An infinite triangular sheet of Br, with a cell of 3.7 bohr and model ions

The sheet has two axes of 3.7 bohr at 120°, and each cell holds Br at (0, 0, 0), given as two fractions of those axes and a height z in bohr. The atoms are clamped model ions, with Z = 7, r_c = 0.8 for Br. They repel as point charges, and attract an electron by −Z[erf(2r/r_c + 2) + erf(2r/r_c − 2)]/2r. Electrons, N = 7 per cell, move in all of three-dimensional space with kinetic energy p²/2 and repulsion 1/r (atomic units). Bound the ground-state energy per cell, e, in the limit of large periodic supercells. Then do the same for a second geometry (triangular sheet), with N = 7. That sheet has two axes of 6.7 bohr at 120°, and each cell holds Br at (0, 0, 0), given as two fractions of those axes and a height z in bohr.

Bounds are rounded outwards (lower ones down, upper ones up). Gaps, percentages and bounds on energy differences come from the printed numbers.

From below. Replace the repulsion by erf(r/s)/r with s = 1.1, which is smaller and has a positive Fourier transform. Its energy then lies above its tangent at any reference charge (Onsager). Neutralize each ion by Gaussian clouds ∝ exp(−r²/w²), with the charges 7 (w = 1.7). The electrons become independent, and a cloud of charge q adds q erf(r/√(w² + s²))/r to its ion's potential, which makes it short-ranged:

r | 0.3 | 0.7 | 1 | 2 | 3
Br | 3.0 | 0.13 | −1.7 | −0.57 | −0.084

The constants per cell are −N/(s√π) = −3.590 for the electrons' self-energy, −10.456 for the clouds', and 1.914 from the leftover repulsions Σqq′ erfc(d/√(w² + w′² + s²))/d between sites at distance d. They come from these pairs, at unrounded d:

pair | d | number per cell | energy
Br–Br | 3.700 | 3 | 1.899
Br–Br | 6.409 | 3 | 0.014
Br–Br | 7.400 | 3 | 0.001
others | – | – | 5×10⁻⁶

Neumann walls can only lower the levels, so cut space at a centred slab of thickness 10. Outside it the potential exceeds −0.00084, and electrons that find no lower level are placed at that floor. Each screened ion's potential is negative from the walls on, so adding its mirror images lowers the potential inside and makes it periodic. Those bands are certified with 464 cosine and plane waves, where a Schur complement for the others costs 0.0067, and on 225 k-points, where concavity in k costs 0.020. With both allowances they sum to at least −3.239, and the occupied ones, with all but the farthest waves' part of that complement, are:

band | parity | near k = 0 | sampled range | electrons | energy
1 | even in z | −1.195 | −1.195 to −0.596 | 2 | −1.871
2 | even in z | −0.021 | −0.680 to 0.028 | 1.73 | −0.681
3 | even in z | 0.345 | −0.495 to 0.345 | 0.93 | −0.192
4 | odd in z | −0.488 | −0.488 to 0.027 | 1.98 | −0.474
The floor takes the other 0.36 of the 7 electrons, with energy −0.0003. The energies total −3.218. Concavity, the farthest waves and rounding take off another 0.021.

From above. Take Bloch orbitals that vanish on the walls (427 waves, periodic parts frozen around each of 64 k-points). Confining the electric field to the slab can only raise its energy (Thomson), which bounds the electrostatics by an Ewald sum over mirror images, whose cores only repel. The freezing damps exchange at separation r by no more than a factor 1 − (r/14)², and what lies beyond is negative and dropped.

trial state | kinetic | ions and Hartree ≤ | exchange ≤ | e ≤ | time
unpolarized | 5.700 | −15.594 | −2.641 | −12.53 | 7 s

The lower bound depends on the clouds as follows, each with its own s. The sums list the three constants in the order above, and gaps are relative to the trial state's exchange energy.

clouds | s | constants + bands | e ≥ | gap to −12.53, over 2.641 | time
points (w = 0) | 2 | −1.975 − 13.823 + 0.353 − 2.975 | −18.42 | 223% | 0.4 s
7 (w = 1.7) | 1.1 | −3.590 − 10.456 + 1.914 − 3.239 | −15.38 | 108% | 0.4 s

At fixed clouds, s trades two losses, measured here in the best trial state: the dropped repulsion erfc(r/s)/r, mirror images included, and the energy of the density's fluctuations about its mean.

s | dropped repulsion | fluctuations | constants + bands | e ≥
0.5 | 0.210 | 5.44 | −7.899 − 11.258 + 1.321 − 1.190 | −19.03
0.77 | 0.525 | 2.86 | −5.129 − 10.951 + 1.526 − 1.793 | −16.35
1.1 | 1.14 | 1.58 | −3.590 − 10.456 + 1.914 − 3.239 | −15.38
1.4 | 1.93 | 1.03 | −2.821 − 9.937 + 2.413 − 5.342 | −15.69
1.7 | 2.93 | 0.719 | −2.323 − 9.389 + 3.057 − 7.869 | −16.53

The walls can also be moved in. The spreads are the electrons' uncertified rms z.

slab | potential outside ≥ | e ≥ (Neumann) | spread | e ≤ (Dirichlet) | spread
6 | −0.11 | −15.57 | some at the floor | −12.32 | 1.06
8 | −0.012 | −15.39 | some at the floor | −12.50 | 1.15
10 | −0.00084 | −15.38 | some at the floor | −12.53 | 1.22

So −15.38 ≤ e ≤ −12.53, a gap of 0.407 per electron. Per cell it is 108% of the trial exchange energy and 23% of the upper bound's size. Narrowing the slab to 6 costs 0.19 below and 0.21 above, and there the proved floor outside, which is not sharp, limits the Fermi level. At s = 1.1 the two losses make up 40.0% and 55.4% of the gap, and the band sum's allowances 0.9%, which leaves 3.7% for the rest.

The second sheet. With s = 1.4 and the clouds 7 (w = 1.7), the pair terms include 0.014 from 3 Br–Br at 6.700. In a slab of 10, the floor outside is −0.0019 and the bands fill to −0.182:

band | parity | near k = 0 | sampled range | electrons | energy
1 | even in z | −0.734 | −0.734 to −0.718 | 2 | −1.446
2 | even in z | −0.161 | −0.255 to −0.161 | 1.78 | −0.418
3 | odd in z | −0.226 | −0.226 to −0.199 | 2 | −0.416
4 | even in z | −0.161 | −0.216 to −0.161 | 1.22 | −0.237
The energies total −2.517. Concavity, the farthest waves and rounding take off another 0.022.

trial state | kinetic | ions and Hartree ≤ | exchange ≤ | e ≤ | time
unpolarized | 4.140 | −15.024 | −2.180 | −13.06 | 4 s

clouds | s | constants + bands | e ≥ | gap to −13.06, over 2.180 | time
points (w = 0) | 2.4 | −1.646 − 11.519 + 0.002 − 3.687 | −16.85 | 174% | 0.9 s
7 (w = 1.7) | 1.4 | −2.821 − 9.937 + 0.014 − 2.539 | −15.29 | 102% | 0.9 s

s | dropped repulsion | fluctuations | constants + bands | e ≥
0.63 | 0.191 | 4.26 | −6.269 − 11.123 + 0.003 − 0.668 | −18.06
0.98 | 0.458 | 2.20 | −4.030 − 10.648 + 0.006 − 1.174 | −15.85
1.4 | 0.909 | 1.21 | −2.821 − 9.937 + 0.014 − 2.539 | −15.29
1.8 | 1.43 | 0.768 | −2.194 − 9.205 + 0.035 − 4.119 | −15.49
2.1 | 1.86 | 0.576 | −1.881 − 8.660 + 0.066 − 5.358 | −15.84

slab | potential outside ≥ | e ≥ (Neumann) | spread | e ≤ (Dirichlet) | spread
6 | −0.13 | −15.47 | 1.26 | −12.80 | 1.05
8 | −0.018 | −15.31 | 1.26 | −13.03 | 1.20
10 | −0.0019 | −15.29 | 1.24 | −13.06 | 1.25

So −15.29 ≤ e ≤ −13.06, a gap of 0.319 per electron. Per atom, the second energy minus the first lies between −2.76 and 2.32, though the upper bounds alone differ by −0.53.